Closed-form bounds for an acyclic C₁₂H₁₄ hydrocarbon in the Hubbard model

The molecule is C₁₂H₁₄, with the SMILES C=CC=CC(=C)C(=C)C=CC=C. Its 12 carbons, numbered in that order, have one π orbital each, and the 11 bonds are 1–2–3–4–5–6, 7–8, 9–10–11–12, 5–7 and 7–9. The Hamiltonian is H = −t Σ hᵢⱼ + U Σ nᵢ↑nᵢ↓, where hᵢⱼ = Σσ (c†ᵢσ cⱼσ + h.c.) hops along a bond. Here t = 1 and U = 8, so energies are in units of t.

We bracket E₀, the lowest energy of this finite lattice model with 12 π electrons, from the bond graph and its spectrum. Working figures are rounded, while bounds come from interval arithmetic.

Bounds are rounded outwards (lower ones down, upper ones up), and working figures to the nearest. Gaps and percentages come from the printed bounds.

The graph is bipartite, with the six atoms 1, 3, 5, 8, 9 and 11 on one sublattice and six on the other, so by Lieb's theorem the ground state has spin 0. Its adjacency matrix A has no zero eigenvalues, and the eigenvalues are ±x, where y = x² solves y⁶ − 11y⁵ + 43y⁴ − 73y³ + 52y² − 13y + 1 = 0. So x = 2.1388, 1.7050, 1.4599, 1, 0.4898 and 0.3835. Dropping the repulsion gives E₀ ≥ −2Σx ≥ −14.355.

At half filling the repulsion equals 4Σ(nᵢ − 1)². Give each atom all of its repulsion and half of each hop. Its d neighbours act as one orbital with hopping √d/2, so that star's lowest energy is 2 − √(4 + d). With four of degree 1, six of degree 2 and two of degree 3, E₀ ≥ −4×0.2361 − 6×0.4495 − 2×0.6458 = −4.9330.

Langer and Mattis's bound splits H − 24 by spin, into two copies of Tσ + 2Σsᵢ(nᵢσ − ½), where Tσ is one spin's hopping and sᵢ = 2nᵢ,−σ − 1 = ±1 is conserved. With s the diagonal matrix of those signs, each is at least −½tr√(A² + 4 − 2(As + sA)). Changing sign on one sublattice reverses only the last term, so by concavity it can be dropped:
E₀ ≥ 24 − tr√(A² + 4) ≈ 24 − 2(2.9282 + 2.6281 + 2.4761 + 2.2361 + 2.0591 + 2.0364) = −4.7280, and the certified bound is E₀ ≥ −4.729.

Counting closed walks avoids the eigenvalues. From tr A² = 22, Jensen's inequality gives E₀ ≥ 24 − 12√(11/6 + 4) ≥ −4.983. The graph has 11 bonds, 12 two-bond paths, 12 three-bond paths and two three-armed stars, so tr A⁴ = 2×11 + 4×12 = 70 and tr A⁶ = 2×11 + 12×12 + 6×12 + 12×2 = 262. The Gauss rule with these moments of y = x² has nodes at the roots of 89y² − 401y + 216, 0.6255 and 3.8801, with weights 7.5466 and 4.4534. It can only overestimate √(y + 4), whose fourth derivative is negative, so E₀ ≥ −4.732, which recovers 99% of the 0.254 that Jensen lost.

For upper bounds, let the two spins fill the negative levels of −A with opposite staggered potentials ±Δ. At Δ = 3.8, with ω = √(x² + Δ²), each eigenvalue ±x contributes −x²/ω to the hopping energy and Δ/ω to the total staggered moment.

x | eigenvalues | ω | x²/ω | Δ/ω
2.1388 | 2 | 4.3606 | 1.0490 | 0.8714
1.7050 | 2 | 4.1650 | 0.6980 | 0.9124
1.4599 | 2 | 4.0708 | 0.5236 | 0.9335
1.0000 | 2 | 3.9294 | 0.2545 | 0.9671
0.4898 | 2 | 3.8314 | 0.0626 | 0.9918
0.3835 | 2 | 3.8193 | 0.0385 | 0.9949

The hopping energy is −5.2524, and the moment per atom is m = 0.94518. Each atom's double occupancy is (1 − mᵢ²)/4, and uneven moments only lower the total, so this spin-density wave's repulsion is at most 24(1 − m²) ≈ 2.5592, and E₀ ≤ −2.693. A self-consistent unrestricted determinant reaches −2.703, with |n↑ − n↓| = 0.97 (1, 6, 8, 12), 0.94 (2, 3, 4, 9, 10, 11) and 0.91 (5, 7) on the atoms in brackets.

A product of singlets puts the two-electron ground state on 1–2, 3–4, 5–6, 7–8, 9–10 and 11–12 (4 − √20 = −0.4721 each). The other five bonds average to zero, so E₀ ≤ −2.832.

With the product of singlets, −4.729 ≤ E₀ ≤ −2.832, a gap of 67% of that state's binding energy from separate atoms. Redoing the closed-form constructions at other U, with Δ retuned (to 0, the free determinant, for U ≤ 1), gives:

U | E₀ ≥ | ≤ spin-density wave | ≤ product of singlets | gap to the best of these
0.5 | −12.968 | −12.854 | −10.593 | 0.89%
1 | −11.793 | −11.354 | −9.369 | 3.9%
2 | −9.930 | −8.448 | −7.416 | 18%
4 | −7.412 | −5.081 | −4.970 | 46%
16 | −2.628 | −1.367 | −1.477 | 78%